Effective mass along ∇x from the ground state's density, in a tetragonal lattice with space group P4̄n2

In the infinite continuum, H = −∇² + (∇²√ρ)/√ρ has ground state √ρ, where

ρ = 1 + 0.3 C₁ + 0.3 C₂ − 0.4 C₃
C₁ = cos x cos z + cos y cos z
C₂ = cos x sin z − cos y sin z
C₃ = sin x sin y sin z

The coordinates are the phases of the reciprocal basis vectors, in which ∇² = ∂x² + ∂y² + 0.75∂z². For small k along ∇x the lowest band is φ|k|². Bound φ = m/m*, which is also a mean-field condensate's superfluid fraction at this density.

Bounds are rounded outwards (lower ones down, upper ones up). Percentages come from the printed numbers.

For periodic u, the state √ρ exp(iκ(x + u)) has energy κ²J, where J = ⟨ρ|∇(x + u)|²⟩ is a mean over the cell. The best u is exact to order κ², so φ = min J. Subdividing the cell proves 0.37 ≤ ρ ≤ 1.63, so φ ≥ 0.37. By Cauchy–Schwarz, any conserved current also gives a lower bound. A uniform one gives φ ≥ 1/⟨1/ρ⟩ ≥ 0.87, and straight streamlines (Leggett) the mean of each line's harmonic mean, φ ≥ 0.92. At fixed x, ρ averages to 1, so no u(x) improves on φ ≤ 1.

Any u has a residual r = ∇·ρ∇(x + u), and correcting it would lower J by exactly ⟨r (−∇·ρ∇)⁻¹ r⟩. Replacing ρ there by its extremes puts the minimum between J − R/0.37 and J − R/1.63, where R = ⟨r (−∇²)⁻¹ r⟩. These 20 waves are needed, with −∇²f = tf:

wave | t | mean square
f₁ = sin x sin z | 1.75 | 1/4
f₂ = sin x cos z | 1.75 | 1/4
f₃ = cos x sin y sin z | 2.75 | 1/8
f₄ = sin y | 1 | 1/2
f₅ = sin x cos y | 2 | 1/4
f₆ = sin 2x | 4 | 1/2
f₇ = sin y sin 2z | 4 | 1/4
f₈ = sin y cos 2z | 4 | 1/4
f₉ = cos 2x sin y | 5 | 1/4
f₁₀ = cos x sin 2y | 5 | 1/4
f₁₁ = sin x cos y sin 2z | 5 | 1/8
f₁₂ = sin x cos y cos 2z | 5 | 1/8
f₁₃ = sin 2x sin 2z | 7 | 1/4
f₁₄ = sin 2x cos 2z | 7 | 1/4
f₁₅ = sin 2x cos 2y | 8 | 1/4
f₁₆ = cos 2x sin y sin 2z | 8 | 1/8
f₁₇ = cos 2x sin y cos 2z | 8 | 1/8
f₁₈ = cos x sin 2y sin 2z | 8 | 1/8
f₁₉ = cos x sin 2y cos 2z | 8 | 1/8
f₂₀ = sin 2x cos 2y cos 2z | 11 | 1/8

∇x·∇C₁ = −f₂, ∇x·∇C₂ = −f₁ and ∇x·∇C₃ = f₃. So u = 0 has r = −0.3 f₁ − 0.3 f₂ − 0.4 f₃ and R = 0.3²×(1/4)/1.75 + 0.3²×(1/4)/1.75 + 0.4²×(1/8)/2.75 ≈ 0.032987, giving 0.910 ≤ φ ≤ 0.980, which gains nothing from below. Next vary u in f₁, f₂ and f₃.

−∇·(C₁∇f₁) = (5/4) f₁₁ + (7/8) f₁₃
−∇·(C₂∇f₁) = −(1/2) f₅ + (1/2) f₆ + (5/4) f₁₂ − (7/8) f₁₄
−∇·(C₃∇f₁) = −(3/8) f₈ − (1/2) f₉ + (7/8) f₁₇
−∇·(C₁∇f₂) = (1/2) f₅ + (1/2) f₆ + (5/4) f₁₂ + (7/8) f₁₄
−∇·(C₂∇f₂) = −(5/4) f₁₁ + (7/8) f₁₃
−∇·(C₃∇f₂) = (3/8) f₇ − (7/8) f₁₆
−∇·(C₁∇f₃) = (5/8) f₇ + (9/8) f₁₆ + (9/8) f₁₈
−∇·(C₂∇f₃) = (1/4) f₄ − (5/8) f₈ + (3/4) f₉ − (3/4) f₁₀ − (9/8) f₁₇ + (9/8) f₁₉
−∇·(C₃∇f₃) = (1/4) f₆ − (7/16) f₁₄ − (1/2) f₁₅ + (11/16) f₂₀

With coefficients c₁, c₂ and c₃, J = 1 + 0.15 c₁ + 0.15 c₂ + 0.1 c₃ + 0.4375 c₁² + 0.4375 c₂² + 0.34375 c₃². Near its minimum, u = −0.17 f₁ − 0.17 f₂ − 0.15 f₃ has J ≈ 0.96702 and
r = −0.0025 f₁ − 0.0025 f₂ + 0.0125 f₃ + 0.01125 f₄ + 0.036 f₆ + 0.002625 f₇ − 0.002625 f₈ + 0.06775 f₉ − 0.03375 f₁₀ + 0.1275 f₁₂ + 0.08925 f₁₃ + 0.02625 f₁₄ + 0.03 f₁₅ + 0.110125 f₁₆ − 0.110125 f₁₇ + 0.050625 f₁₈ + 0.050625 f₁₉ − 0.04125 f₂₀.
Then R ≈ 0.00174 (its largest parts being 23% from f₁₂, 16% from f₁₃ and 13% from f₉), so 0.9623 ≤ φ ≤ 0.9660. The best u has the symmetry of ∇x·∇ρ, and all such waves up to a cutoff give:

symmetrized waves in u | J ≤ | φ ≥ | φ ≤ | width/(1 − φ) | time
6 with t ≤ 2.75 | 0.9670 | 0.9624 | 0.9660 | 10% | 1 ms
15 with t ≤ 5 | 0.9661 | 0.9636 | 0.9656 | 5.7% | 1 ms
33 with t ≤ 9 | 0.96519 | 0.96483 | 0.96511 | 0.80% | 1 ms
76 with t ≤ 16 | 0.965065 | 0.964999 | 0.965050 | 0.15% | 6 ms
168 with t ≤ 26.75 | 0.9650382 | 0.9650332 | 0.9650371 | 0.011% | 9 ms
374 with t ≤ 45.75 | 0.96503606 | 0.96503587 | 0.96503602 | 0.00043% | 25 ms

So 1.03623075 ≤ m*/m ≤ 1.03623092. Second order in ρ − 1 gives 1 − 0.032987, which is provably too high, by about 5.7% of 1 − φ. Along ∇z, φ lies in [0.9533, 0.9534], so that direction is heavier.

Changing the modulation gives:

ρ | second order | certified φ
1 + 0.15 C₁ + 0.15 C₂ − 0.2 C₃ | 0.9918 | [0.9916, 0.9917]
1 + 0.3 C₂ − 0.4 C₃ | 0.9799 | [0.9789, 0.9790]
1 + 0.3 C₁ − 0.4 C₃ | 0.9799 | [0.9791, 0.9792]
1 + 0.3 C₁ + 0.3 C₂ | 0.9743 | [0.9731, 0.9732]